4 + 3 + 2 unequal charges on the sphere S² with the inverse-cube repulsion 1/r³

9 classical particles lie on the unit sphere in ℝ³: 4 of kind A with charge q = 1, 3 of kind B with charge q = 2 and 2 of kind C with charge q = 10. A pair at chord distance r has the energy qq′ times 1/r³. Enclose the lowest total energy E₀.

Bounds are rounded outwards (lower ones down, upper ones up). Unless stated otherwise, gaps come from the printed bounds.

With t = x·y = 1 − r²/2, two unit charges have f(t) = 1/(2 − 2t)^(3/2). The zonal polynomials of S² are P₁ = t, P₂ = (3t² − 1)/2, P₃ = (5t³ − 3t)/2, P₄ = (35t⁴ − 30t² + 3)/8, … By the addition theorem, Σ_ij z_i z_j P_k(t_ij) ≥ 0 for any weights z.

First take z = q. Then any h = Σ c_k P_k ≤ f with c₁, c₂, … ≥ 0 gives E₀ ≥ [900c₀ − 216h(1)]/2, as Σq = 30 and Σq² = 216. That is the Delsarte–Yudin problem for M = 25/6 ≈ 4.167 equal particles. If their low multipoles vanished, a particle's partners would have Σ t^j = M⟨t^j⟩ − 1, with the uniform average ⟨t^j⟩, that is −1, 0.3889, −1, … The best h of degree m touches f at the nodes t of their Gauss or Radau rule, with weights w, and proves 108 Σ w f. The table uses the unrounded t and w.
m | t (w) | f(t) | lower bound
1 | −6/19 (3.17) | 0.2342 | 80.1
2 | −1 (0.15), −11/39 (3.02) | 0.1250, 0.2436 | 81.3

A single h touches f at the same t for all pairs, whatever their charges. Instead give pairs of the kinds a and b their own h_ab = c_ab + Σ G_k[a, b] P_k ≤ f. If the matrices G_k are positive semidefinite, each multipole term T_k = ½ Σ_ij q_i q_j G_k[a_i, a_j] P_k(t_ij) is nonnegative, and E is a constant plus Σ_pairs qq′(f − h_ab) + Σ T_k. A certificate of degree 3, checked in interval arithmetic, is
h_AA = 0.72351 + 1.4592 P₁ + 1.3498 P₂ + 0.7257 P₃
h_AB = 0.70293 + 1.2431 P₁ + 1.0175 P₂ + 0.4516 P₃
h_AC = 0.50006 + 0.6258 P₁ + 0.2947 P₂ + 0.044 P₃
h_BB = 0.66023 + 1.0591 P₁ + 0.7672 P₂ + 0.2811 P₃
h_BC = 0.46329 + 0.5331 P₁ + 0.2222 P₂ + 0.0274 P₃
h_CC = 0.33169 + 0.2684 P₁ + 0.0644 P₂ + 0.0027 P₃
The G_k pass an exact positivity test, with determinants 1.6×10⁻⁹, 1.2×10⁻⁸, 1.4×10⁻⁹. The constant is qq′c_ab for each pair, less ½q² Σ_k G_k[a, a] for each particle:
E₀ ≥ 6 × 0.72351 + 24 × 0.70293 + 80 × 0.50006 + 12 × 0.66023 + 120 × 0.46329 + 100 × 0.33169 − 2 × 3.5347 − 6 × 2.1074 − 100 × 0.3355 = 104.63894.

Semidefinite programs give the best certificates. The middle columns are the dual optimum's nearest shell with at least 0.05 partners, as t (partners), and are uncertified.
degree | A around A | A around B | A around C | B around B | B around C | C around C | lower bound | seconds
1 | 0.116 (3) | 0.078 (4) | −0.184 (4) | 0.039 (2) | −0.234 (3) | −0.585 (1) | 87.2 | 0.1
2 | 0.429 (1.4) | 0.372 (2.92) | −0.001 (4) | 0.31 (1.17) | −0.102 (3) | −0.788 (0.55) | 99.59 | 0.2
3 | 0.575 (2.31) | 0.493 (1.14) | 0.053 (3.83) | 0.398 (2) | −0.074 (2.65) | −0.753 (0.84) | 104.66 | 0.2
4 | 0.618 (1.13) | 0.527 (1.41) | 0.133 (3.67) | 0.422 (1.31) | −0.076 (2.86) | −0.512 (0.1) | 106.679 | 0.3
7 | 0.607 (0.86) | 0.518 (1.87) | 0.162 (3.19) | 0.408 (0.78) | −0.05 (3) | −0.964 (0.99) | 107.036 | 0.6
14 | 0.607 (0.85) | 0.518 (1.88) | 0.163 (3.19) | 0.409 (0.77) | −0.05 (3) | −0.964 (0.99) | 107.036 | 1.1

The best of 800 numerical descents (point group Cs) has its nearest pairs in these ranges (up to four in a row).
pairs | t (partners) | energy of all such pairs
A around A | 0.68 (0.5), 0.56 (0.5), −0.45 (1), −0.91 (1) | 3.8669
A around B | 0.5 to 0.46 (2), −0.44 to −0.48 (1.33), −0.61 (0.33), −1 (0.33) | 13.4835
A around C | 0.25 (1), 0.16 to 0.13 (2), −0.54 (1) | 32.4266
B around B | 0.43 (0.67), −0.45 (0.67), −1 (0.67) | 4.6178
B around C | 0.04 (1), −0.03 (1), −0.13 (1) | 40.1652
C around C | −0.94 (1) | 13.0517
So 107.036 ≤ E₀ ≤ 107.612. Relative to the upper bound, the gap is 24% with a single h of degree 2, and with matrices 19% at degree 1, 7.5% at 2, 2.7% at 3, 0.87% at 4, 0.54% at 7 and 0.54% at 14.

From unrounded values, the last gap comes from T₄ (17%), f − h on AC pairs (14%), f − h on AA pairs (12%), T₃ (11%) and other terms, each no larger (46% in all). In the degree-14 certificate, the top eigenvectors of G₁, G₂, …, times the charges, weight a C 4, 2, 0.53, −1.04, −1.44 times as much as an A, against the charge ratio 10.